Sturmian bounds for LiH₈¹⁰⁺ as a capped square antiprism

Nuclei 1–4 (charge 1) are at height z = 0.24, 0.42 from the z axis, at azimuths 0°, 90°, 180° and 270°; nuclei 5–8 (charge 1) are at height z = −0.24, 0.42 from the z axis, at azimuths 45°, 135°, 225° and 315°; nucleus 9 (charge 3) is at (0,0,0.84). They are held fixed. An electron in ℝ³, at distances r₁, …, r₉ from them, has H = −½Δ − 1/r₁ − … − 1/r₈ − 3/r₉ in atomic units. We enclose its ground energy E.

Bounds are rounded outwards (lower ones down, upper ones up), and the ratios Mv/v up for E's lower bound and down for its upper one. Gaps and percentages of −E come from the printed bounds.

The point group C₄v makes the sites within {1–4} and {5–8} equivalent. The table gives the distances Rᵢⱼ, the potential of the other charges Zⱼ, and ⟨H⟩ (rounded up) in each nucleus's own 1s orbital. Distances, overlaps and matrices are shown rounded, but used unrounded.
site | to 1–4 | to 5–8 | to 9 | Σ Zⱼ/Rᵢⱼ | 1s energy
1 | 0.594 (×2), 0.84 | 0.578 (×2), 0.913 (×2) | 0.732 | 14.3 | −8.72
5 | 0.578 (×2), 0.913 (×2) | 0.594 (×2), 0.84 | 1.16 | 12.8 | −8.30
9 | 0.732 (×4) | 1.16 (×4) | – | 8.91 | −13.1
Site 9 gives E ≤ −13.1, and merging all 11 units of charge gives E ≥ −60.5.

In the inner product of −½Δ + k²/2, k/rᵢ = Σₙ Pᵢₙ/n, where Pᵢₙ projects on the n² Sturmians of shell n about site i (hydrogen orbitals, all with exponent k). So H ≥ −k²/2 exactly when K = Σ ZᵢPᵢₙ/n is at most k (Birman–Schwinger). Past shell N, replacing 1/n by 1/(N+1) raises K and gives a lower bound on E, while replacing it by 0 gives an upper bound. As Σₙ Pᵢₙ = 1, either leaves a finite matrix.

For N = 1, K ≤ 5.5 + ½Σ ZᵢPᵢ₁, and that sum's nonzero eigenvalues are those of Mᵢⱼ = S(Rᵢⱼ)Zⱼ, with the overlap S(R) = (1+kR)e^(−kR). For a positive v, the top one lies between the least and greatest (Mv)ᵢ/vᵢ (Collatz–Wielandt). At k = 7.1, S(0.578) = 0.084, S(0.594) = 0.077, S(0.732) = 0.034, S(0.84) = 0.018, S(0.913) = 0.011 and S(1.16) = 0.0025. Here are M, with its columns summed over equivalent sites, and a v:
M | 1–4 | 5–8 | 9 | v | Mv/v
1 | 1.172 | 0.192 | 0.103 | 1 | 1.467
5 | 0.192 | 1.172 | 0.007 | 1 | 1.371
9 | 0.137 | 0.010 | 3 | 1 | 3.147
So K ≤ 5.5 + 3.147/2 ≤ 7.1, and E ≥ −25.205.
For the upper bound, K ≥ Σ ZᵢPᵢ₁. At k = 3.7, S(0.578) = 0.370, S(0.594) = 0.355, S(0.732) = 0.247, S(0.84) = 0.184, S(0.913) = 0.150 and S(1.16) = 0.073. Here are M, with its columns summed over equivalent sites, and a v:
M | 1–4 | 5–8 | 9 | v | Mv/v
1 | 1.894 | 1.039 | 0.741 | 3 | 3.821
5 | 1.039 | 1.894 | 0.218 | 2 | 3.997
9 | 0.988 | 0.291 | 3 | 5 | 3.708
So K reaches 3.708 ≥ 3.7, and E ≤ −6.845.

More shells, with k tuned, give these bounds in interval arithmetic. Only functions invariant under C₄v are needed, as the ground state is positive.
N | functions | tail 11/(N+1) | lower | upper | gap/(−E) | time
1 | 3 | 11/2 | −24.6 | −7.0 | 117% | 20 ms
2 | 11 | 11/3 | −16.9 | −11.3 | 37% | 10 ms
3 | 26 | 11/4 | −15.5 | −14.0 | 9.9% | 20 ms
4 | 50 | 11/5 | −15.22 | −14.86 | 2.4% | 20 ms
6 | 136 | 11/7 | −15.13 | −15.02 | 0.73% | 30 ms
8 | 286 | 11/9 | −15.102 | −15.054 | 0.32% | 60 ms
12 | 852 | 11/13 | −15.090 | −15.073 | 0.11% | 0.6 s
16 | 1892 | 11/17 | −15.0867 | −15.0791 | 0.050% | 3.4 s
From N = 8 to 16 the gap falls like N^−2.7. The upper bound passes site 9's −13.1 by N = 3. An uncertified Ritz calculation in 432 Gaussians gives −15.0835.

A cut only misprices the weight beyond it. Here, uncertified, are the N = 16 trial state's weights ⟨Pᵢₙ⟩ in percent, the Gaussians' ⟨1/rᵢ⟩ = −∂E/∂Zᵢ, and the same derivative of the N = 2 lower bound.
site | n=1 | 2 | 3 | 4 | 5 | n>5 | ⟨1/rᵢ⟩ | at N=2
1 | 20.3 | 43.9 | 28.6 | 3.9 | 1.3 | 2.0 | 1.84 | 1.97
5 | 8.3 | 28.0 | 35.9 | 18.0 | 4.6 | 5.2 | 1.40 | 1.73
9 | 31.7 | 30.4 | 26.0 | 10.1 | 1.2 | 0.6 | 2.03 | 4.62
So ⟨−½Δ⟩ ≈ −15.08 + 4×1.84 + 4×1.40 + 3×2.03 ≈ 4.0. Cutting only some sites from 12 shells to 2 drops the lower bound from −15.09 to −15.87 for {5–8} (5.2% of −E), −15.29 for {1–4} (1.3%) and −15.24 for {9} (0.99%).

Multiplying every length by t, at N = 12, with the nuclear repulsion U ≥ 67.58/t:
t | E | gap/(−E) | E + U at least
0.25 | [−35.7703, −35.7649] | 0.015% | 234
0.5 | [−24.3320, −24.3238] | 0.034% | 110
0.75 | [−18.562, −18.550] | 0.065% | 71.5
1 | [−15.090, −15.073] | 0.11% | 52.4
1.25 | [−12.788, −12.761] | 0.21% | 41.2
1.5 | [−11.182, −11.134] | 0.43% | 33.8
2 | [−9.25, −9.10] | 1.6% | 24.5
E rises with t (Lieb–Simon), so each row's lower bound holds out to the next, starting from −60.5 at t = 0. That keeps E + U above Li²⁺'s −4.5 for all t ≤ 2.